How much frustration a ferromagnet on a six-coordinated hexagonal net survives, J = (−1, J₂)

Spins 1/2 sit on an infinite six-coordinated hexagonal net. Its 3D cell has three sites (A1 to A3), and A2(−1,−1,0) is A2 shifted by (−1,−1,0) cells. Each cell's nine bonds form two symmetry classes:
class 1, J₁ = −1: A1–A2, A1–A2(−1,−1,0), A1–A3(0,0,1), A1–A3(−1,0,1), A2–A3, A2–A3(0,1,0) (making a connected net)
class 2, J₂ > 0: A1–A1(2,1,0), A2–A2(1,2,0), A3–A3(1,−1,0) (making chains)
H = Σ J Sᵢ·Sⱼ counts each bond once, with ħ = 1. Bound J₂*, the largest J₂ at which the fully polarized state is a ground state.

Bounds are rounded outwards (lower ones down, upper ones up), and a tiny safety margin can shift even round values. Gaps and percentages come from the printed bounds.

Let p₁, p₂ average the singlet projector Π = 1/4 − S·S by class. A cell's energy exceeds the polarized state's by 6p₁ − 3J₂p₂. Three spins obey aΠ₁₂ + bΠ₂₃ ≥ Π₁₃/(1/a + 1/b) for a, b > 0, like conductances in series. The path A1–A3(0,0,1)–A1(1,0,0)–A2(1,0,0)–A1(2,1,0) spans a class-2 bond. Sharing each ferromagnetic coupling among that path's symmetry copies gives 1/2 to each of its four class-1 bonds. So J₂* ≥ 1/(4 × 2) = 1/8.

To test magnons of long wavelength, tilt the spins by small angles proportional to u = 0, 1, 0 on A1, A2, A3, growing by 0, 2 and 0 per cell along the axes. A bond's Π is then proportional to (Δu)², and by class Σ(Δu)² is 4 × 1² = 4 and 2 × 2² + 4² = 24. So J₂* ≤ 4/24 = 1/6 < 0.167.

A search for compact bound states of two, three or four magnons found none that beats one magnon.

Spread the coefficients of 6p₁ − 3J₂p₂ over a cluster to make an operator W, perhaps with added terms whose weights cancel over equivalent places. If W ≥ 0, then summing its symmetry copies shows that no state lies below the polarized one, so J₂* ≥ J₂. Here are six of 44 clusters tried with tuned weights, each the best trade-off of bound and simplicity in its size range, except V, picked as a weaker contrast:
I, a pentagon: A1, A2, A3(0,1,0), A2(0,1,0), A2(−1,−1,0)
II, a class-2 bond with four of its ten neighbours and two further sites: A1, A1(2,1,0), A2, A2(1,0,0), A3(0,0,1), A3(1,1,1), A1(1,0,0), A1(1,1,0)
III, a class-1 bond with six of its ten neighbours and two further sites: A1, A2, A1(1,1,0), A2(−1,−1,0), A3, A3(0,0,1), A3(0,1,0), A3(−1,0,1), A1(−1,0,0), A2(0,1,0)
IV, a hexagon with four of its 24 neighbours and two further sites: A1, A2, A3(0,1,0), A3(1,0,0), A2(1,0,0), A1(2,1,0), A3, A1(1,0,0), A1(1,1,0), A3(1,1,0), A2(0,−1,0), A2(1,1,0)
V, A1 with four of its six neighbours and eight further sites: A1, A2, A3(0,0,1), A2(−1,−1,0), A3(−1,0,1), A1(1,0,0), A1(−1,0,0), A1(1,1,0), A1(−1,−1,0), A3(0,1,0), A2(−1,0,1), A2(0,−1,1), A3(−1,−1,0)
VI, a class-1 hexagon with eight of its 24 neighbours: A1, A2, A3, A2(0,−1,0), A1(1,0,0), A3(0,0,1), A1(0,−1,0), A2(1,0,0), A1(1,1,0), A2(−1,−1,0), A1(−1,−1,0), A2(1,1,0), A1(2,1,0), A2(−1,−2,0)
The table has the best J₂ at which a search by Newton's method certified each, to 0.001, with the number of free weights in brackets.
cluster | sites | equal weights | tuned weights | added pair terms | added four-site terms | gap relative to 0.167 | seconds
I | 5 | 0.124 | 0.124 (1) | none free | none free | 26% | <0.1
II | 8 | 0.124 | 0.124 (1) | 0.144 (2) | none free | 14% | 0.6
III | 10 | 0.088 | 0.124 (4) | 0.151 (12) | 0.160 (64) | 4.2% | 3
IV | 12 | 0.083 | 0.143 (3) | 0.164 (10) | not run | 1.8% | 1
V | 13 | 0.083 | 0.124 (2) | 0.162 (7) | not run | 3.0% | 4
VI | 14 | 0.095 | 0.124 (3) | 0.161 (12) | not run | 3.6% | 9

At J₂ = 0.14, number the sites of IV from 1 to 12 and share out these weights evenly:
Π, class 1, total 6: 0.8 over 1–2, 2–3, 4–5, 5–6; 2.6 over 2–7, 2–9, 5–8, 5–10; 2.6 over 7–11, 8–11, 9–12, 10–12
Π, class 2, total −0.42: −0.12 over 1–6, 3–4; −0.3 over 11–12
Interval Cholesky factorization proves W ≥ 0.0017 outside the polarized multiplet, where it vanishes, so J₂* ≥ 0.14. The table's 0.143 comes from a separate certificate at that J₂, with the weights tuned to seven decimals.

The best lower bound is the table's entry for IV with added pair terms, whose certificate isn't printed. So 0.164 ≤ J₂* ≤ 0.167. Cluster IV closes 93% of the distance from 0.125 to 0.167.